Boundary terms in a cluster bound for the periodic Anderson model on the two-leg ladder with flux π at n = 2

Spin-½ electrons move on an infinite one-dimensional lattice with sites A and B in each cell. Each site i also has a second orbital, labelled i′. Each cell's bonds, with the far end's cell offset in brackets, are of two types:
  α: A–A(1), with t = 1; B–B(1), with t = −1
  β (rungs): A–B, with t = 0.5
Each site has three bonds.

  H = −Σ_bonds t T_ij + Σ_sites [U₂ d_i′ + ε′ n_i′ − v T_ii′],

with T_ij = Σ_σ (c†_iσ c_jσ + h.c.), n_i = n_i↑ + n_i↓ and d_i = n_i↑ n_i↓. Here U₂ = 4, ε′ = −1 and v = 1.5. There are n = 2 electrons per site, or 4 per cell, and e is the ground-state energy per site.

Take the cluster A0 B0 A1, with sites numbered 1 to 3 in that order. Sites are named by position, so B1 is site B of cell 1. Which equalities between the means of equivalent operators raise its lower bound on e most, starting from equal weights?

Bounds are rounded outwards (lower ones down, upper ones up). Gaps and percentages come from the printed numbers.

Averaging a ground state over the lattice's symmetries keeps its energy and gives equivalent terms equal means. All sites are equivalent. Symmetries may change signs of c, so within a type a hopping on a bond of opposite t counts with a minus sign. So if a cluster operator h has the same total coefficient, for each type of term, as one cell of H − μ Σ (n_i + n_i′), then 2e − 4μ = ⟨h⟩, which is at least the lowest level λ of h over all sectors of particle number and Sᶻ. Each bound has its own best μ, and a cluster's means refer to a mixture of the lowest states of h with the right density. The cluster has the bonds α 13, β 12. Equal weights give
  h = −(T_11′ + T_22′ + T_33′) − 2 T_13 − 0.5 T_12 + (8/3)(d_1′ + d_2′ + d_3′) − (2/3)(n_1′ + n_2′ + n_3′) − μ[(2/3)(n_1 + n_1′ + n_2 + n_2′ + n_3 + n_3′)],
and e ≥ −4.2234 at μ ≈ 0.00. The largest sector has 400 states. Some of the means that should agree are (uncertified)
  d_1′ 0.065, d_2′ 0.102, d_3′ 0.067;
  n_1′ 0.945, n_2′ 0.838, n_3′ 0.943;
  T_11′ 1.019, T_22′ 1.847, T_33′ 1.048;
  n_1 1.052, n_2 1.162, n_3 1.060.

Upper bounds come from trial states. Uncorrelated sites, filled at random so as to minimize just the on-site terms, have energy about −3.2448. A Hartree–Fock state in a doubled cell (local spins up to 0.18 per orbital, hardly any net spin) gives e ≤ −3.4358. Matrix-product states of bond dimension 16, 40 and 100 give e ≤ −3.5018, −3.5977 and −3.6103. A gap is the distance from a lower bound to −3.6103, relative to the energy −3.2448 + 3.6103 = 0.3655 gained over the uncorrelated sites.

If operators F and G are equivalent in the lattice, a multiple of F − G may be added to h, and the best one forces ⟨F⟩ = ⟨G⟩. The sign changes can also make a mean vanish. Such operators are left out here, although forcing them to zero may gain more than any of these relations. We write S_i for the spin at i, X_ij = Σ_σ (c†_iσ c_jσ + h.c.) n_i,−σ and Y_ij = Σ_σ (c†_iσ c_jσ + h.c.)(n_i,−σ − n_j,−σ)². For the five types of operator whose means disagree most, among simple ones on up to three orbitals, imposing just the most violated relation gives
  Y_22′ − Y_11′, with mean 1.089: e ≥ −4.0107;
  n_1′ T_22′ − n_2′ T_11′, with mean 0.892: e ≥ −4.1251;
  n_3′ T_22′ − n_2′ T_33′, with mean 0.864: e ≥ −4.1371;
  T_22′ − T_11′, with mean 0.828: e ≥ −4.0613;
  n_1 T_22′ − n_2 T_11′, with mean 0.761: e ≥ −4.1640.
Each step below makes such trials and keeps the best, reoptimizing all coefficients. An arrow is a translation, and ~ another symmetry.
step | F | G | their sites | ⟨F⟩, ⟨G⟩ before | both after | lower bound | its rise as a share of the starting gap
1 | Y_22′ | Y_11′ | B0 ~ A0 | 1.819, 0.730 | 1.093 | −4.0107 | 35%
2 | −T_2′3 | T_23′ | B0 A1 ~ B0 A1 | 0.076, −0.197 | 0.029 | −3.9965 | 2.3%
3 | −n_3′ T_23 | n_2′ T_23 | A1 B0 ~ B0 A1 | 0.129, −0.115 | 0.009 | −3.9928 | 0.6%
4 | n_2′ S_1·S_1′ | n_1′ S_2·S_2′ | B0 A0 ~ A0 B0 | −0.221, −0.332 | −0.241 | −3.9786 | 2.3%
5 | T_22′ | T_33′ | B0 ~ A1 | 1.417, 1.309 | 1.384 | −3.9725 | 1.0%
6 | d_2 T_33′ | d_3 T_22′ | B0 A1 ~ A1 B0 | 0.463, 0.374 | 0.406 | −3.9693 | 0.5%
7 | n_2 S_3·S_3′ | n_3 S_2·S_2′ | B0 A1 ~ A1 B0 | −0.298, −0.348 | −0.321 | −3.9648 | 0.7%
8 | n_2 n_3′ | n_2′ n_3 | B0 A1 ~ B0 A1 | 1.033, 0.969 | 0.997 | −3.9636 | 0.2%
9 | X_2′3′ | −X_3′2′ | B0 A1 ~ A1 B0 | 0.039, −0.018 | 0.009 | −3.9624 | 0.2%
10 | n_1′ d_2 | n_2′ d_1 | A0 B0 ~ B0 A0 | 0.271, 0.238 | 0.252 | −3.9614 | 0.2%
11 | n_1 T_33′ | n_3 T_11′ | A0 A1 ~ A1 A0 | 1.577, 1.537 | 1.558 | −3.9607 | 0.1%
12 | n_2 S_1·S_1′ | n_1 S_2·S_2′ | B0 A0 ~ A0 B0 | −0.309, −0.331 | −0.316 | −3.9597 | 0.2%

At step 2 the largest mismatch, 0.308 between n_2 T_2′3′ and −n_3 T_2′3′, would have gained 0.0029, against 0.0142 for the one kept. Steps 1, 2, 3, 4, 6, 7, 8, 9, 10, 11 and 12 bring in operators that h did not contain. Rounded to three decimals, the final certificate, at μ = 0.261, adds to h
  0.175(Y_22′ − Y_11′) + 0.27(−T_2′3 − T_23′) + 0.04(−n_3′ T_23 − n_2′ T_23) + 0.36(n_2′ S_1·S_1′ − n_1′ S_2·S_2′) + 0.241(T_22′ − T_33′) + 0.063(d_2 T_33′ − d_3 T_22′) + 0.182(n_2 S_3·S_3′ − n_3 S_2·S_2′) + 0.031(n_2 n_3′ − n_2′ n_3) + 0.07(X_2′3′ + X_3′2′) + 0.281(n_1′ d_2 − n_2′ d_1) + 0.058(n_1 T_33′ − n_3 T_11′) + 0.194(n_2 S_1·S_1′ − n_1 S_2·S_2′).
With 0, 1, 2, … electrons the lowest levels are about 0.00, −2.92, −5.85, −7.19, −8.35, −8.963, −8.964, −8.963, −7.98, −6.20, −4.09, −1.07, 1.91. The proved minimum gives e ≥ [−8.9636 + 0.261 × 4]/2 = −3.9598. A separate certificate, not shown, has less rounded coefficients, and its own minimum over all particle numbers gives −3.9597.

Optimizing the weights of H's terms imposes 8 relations and gives −3.9641. Whole families (on any orbitals, primed or not), with P_ij = c†_i↑ c†_i↓ c_j↓ c_j↑ + h.c., S_ij = ½ c†_i σ c_j + h.c. (σ being the Pauli matrices) and R_kij = c†_k↑ c†_k↓ (c_i↓ c_j↑ + c_j↓ c_i↑) + h.c., add to that:
family | more relations | lower bound | share of that gap closed
+ n_k T_ij | 18 | −3.9568 | 2.1%
+ S_k·S_ij | 18 | −3.9571 | 2.0%
+ X_ij | 16 | −3.9574 | 1.9%
+ T_ij | 3 | −3.9574 | 1.9%
+ R_kij | 18 | −3.9591 | 1.4%
+ n_k S_i·S_j | 18 | −3.9594 | 1.3%
+ S_i·S_j | 5 | −3.9602 | 1.1%
+ Y_ij | 5 | −3.9605 | 1.0%
+ d_k T_ij | 18 | −3.9606 | 1.0%
+ d_k S_i·S_j | 18 | −3.9607 | 1.0%
+ n_i n_j | 5 | −3.9618 | 0.7%
+ P_ij | 5 | −3.9627 | 0.4%
+ n_i d_j | 16 | −3.9627 | 0.4%
+ n_k n_i n_j | 6 | −3.9629 | 0.3%
+ d_i d_j | 5 | −3.9635 | 0.2%
+ d_i | 2 | −3.9636 | 0.1%
+ the families on up to two orbitals together | 62 | −3.9535 | 3.0%
The first eight families' largest mismatches at the optimized weights are n_2 T_2′3′ 0.191 against −n_3 T_2′3′ −0.180; −S_3′·S_2′3 0.045 against S_2′·S_23′ −0.073; −X_32′ 0.078 against X_23′ −0.130; −T_2′3 0.128 against T_23′ −0.165; −R_323′ 0.048 against R_22′3 −0.058; n_2 S_1·S_1′ −0.303 against n_1 S_2·S_2′ −0.567; S_1·S_1′ −0.277 against S_2·S_2′ −0.515; −Y_2′3 0.075 against Y_23′ −0.164.
The last row took 10 s from a warm start, and the twelve chosen relations reach 98% of its gain over their starting point.

The gap 0.3432 of the best bound splits among the terms of H by the difference of their uncertified means (each T as on the first bond of its type):
term | coefficient per site | mean in the bound | in the best trial state | part of the gap
d_i′ | 4 | 0.08676 | 0.09966 | 0.052
n_i′ | −1 | 0.90483 | 0.86765 | 0.037
T_ii′ | −1.5 | 1.37084 | 1.63382 | −0.394
T_ij on α bonds | −1 | 1.26588 | 0.61156 | 0.654
T_ij on β bonds | −0.25 | 0.29409 | 0.31638 | −0.006

Result: −3.9535 ≤ e ≤ −3.6103, a gap of 94%. The lower bound comes from adding the families on up to two orbitals together, by a separate certificate that is not shown. The best mean-field energy found, −3.4358, is too high by 0.1745 to 0.5177.